Anisotropic Rabi model: lowest level of a sector

A doublet (σz = ±1, σ₊ = σ₋† = |↑⟩⟨↓|) couples to an untruncated oscillator a. In units of a's quantum,
H = a†a + 2.5σz + 0.6(aσ₊ + a†σ₋) + 0.4(a†σ₊ + aσ₋).
Enclose the lowest energy E among the states that H connects to |0,↓⟩ (no quanta).

Bounds are rounded outwards (lower ones down, upper ones up). Gaps, misses and percentage errors come from the printed numbers.

aσ₊ annihilates |0,↓⟩, and a†σ₊ and a†σ₋ alternately generate |0,↓⟩, |1,↑⟩, |2,↓⟩, |3,↑⟩, |4,↓⟩, …. In this chain d(n) = ⟨n|H|n⟩ and β(n) = ⟨n−1|H|n⟩², counting sites from 0.
|2j,↓⟩: d(2j) = 2j − 2.5, β(2j) = 0.36(2j).
|2j+1,↑⟩: d(2j+1) = (2j+1) + 2.5 = 2j + 3.5, β(2j+1) = 0.16(2j+1).
Thus d = −2.5, 3.5, −0.5, 5.5, 1.5, 7.5, 3.5, 9.5, … and β = 0, 0.16, 0.72, 0.48, 1.44, 0.8, 2.16, 1.12, ….

For any weight q > 0, a link can lower the energy by at most qψ(n)² + (β/q)ψ(n−1)², by a completed square. So H ≥ diag R, with R(n) = d(n) − q(n) − β(n+1)/q(n+1) and q(0) = 0. The weights q(2j) = 2j and q(2j+1) = 2j+1 give
R(2j) = 2j − 2.5 − 2j − 0.16 = −2.66,
R(2j+1) = 2j + 3.5 − (2j+1) − 0.36 = 2.14.
So R = −2.66, 2.14, −2.66, 2.14, −2.66, … and E ≥ R(0) = −2.66.

Now keep sites 0 to 3 exact. For the tail, q(2j) = 0.8(2j) and q(2j+1) = 0.8(2j+1) give
R(2j) = 2j − 2.5 − 0.8(2j) − 0.2 = 0.4j − 2.7,
R(2j+1) = 2j + 3.5 − 0.8(2j+1) − 0.45 = 0.4j + 2.25.
Beyond site 3, R(n) ≥ R(4) = −1.9 ≥ x = −2.5284, so there the pivots of H − x, eliminated inwards by p(n) = d(n) − x − β(n+1)/p(n+1), are at least q(n). From q(4) = 3.2, rounding down:
p(3): 8.0284 − 1.44/3.2 → 7.5784
p(2): 2.0284 − 0.48/7.5784 → 1.965
p(1): 6.0284 − 0.72/1.965 → 5.6619
p(0): 0.0284 − 0.16/5.6619 → 0.0001
All are positive, so E ≥ −2.5284. The state ψ = (100, −7, 3) has Σψ² = 10058 and Σdψ² = −25000 + 171.5 − 4.5 = −24833, and the links subtract 2(700√0.16 + 21√0.72) ≥ 595.6, so ⟨H⟩ ≤ (−24833 − 595.6)/10058 ≤ −2.5281.

The coupling lowers the level by S = d(0) − E ≈ 0.0283. Each row is a separate certificate, whose pivots keep more digits than the worked ones.
last site kept | lower (pivots) | upper (chain cut there) | gap/S | time
1 | −2.5287 | −2.5265 | 0.078 | 3 ms
2 | −2.52840 | −2.52820 | 0.0071 | 2 ms
3 | −2.5282595 | −2.5282561 | 1.2e-4 | 3 ms
4 | −2.52825884 | −2.52825869 | 5.3e-6 | 3 ms
5 | −2.5282587533 | −2.5282587506 | 9.5e-8 | 3 ms

The bound −2.66 misses by 466% of S, of which 18% is ⟨R⟩ − R(0) and 82% the dropped squares. Uncertified, ⟨a†a⟩ ≈ 0.00684 and ⟨σz⟩ ≈ −0.990.

Second-order perturbation theory about site 0 gives −2.5 − 0.16/6 ≈ −2.526667, which is too high by 5.6% of S. Fourth order adds (0.16/6²)(0.16/6 − 0.72/2) ≈ −0.001481, and the sum, −2.528148, is too high by 0.39% of S. Without the odd links (rotating-wave approximation) the lowest level is the unpaired |0,↓⟩, at −2.5, which is too high by 100% of S.

With the couplings scaled by λ, new round weights, and the miss and S taken from each row's upper bound:
λ | bound from the least R | E | its miss/S
0.25 | −2.51000 | [−2.50168, −2.50167] | 499%
0.5 | −2.54000 | [−2.50677, −2.50676] | 492%
1.5 | −2.8600 | [−2.5690, −2.5689] | 422%
2 | −3.140 | [−2.640, −2.639] | 360%
3 | −3.940 | [−3.047, −3.046] | 164%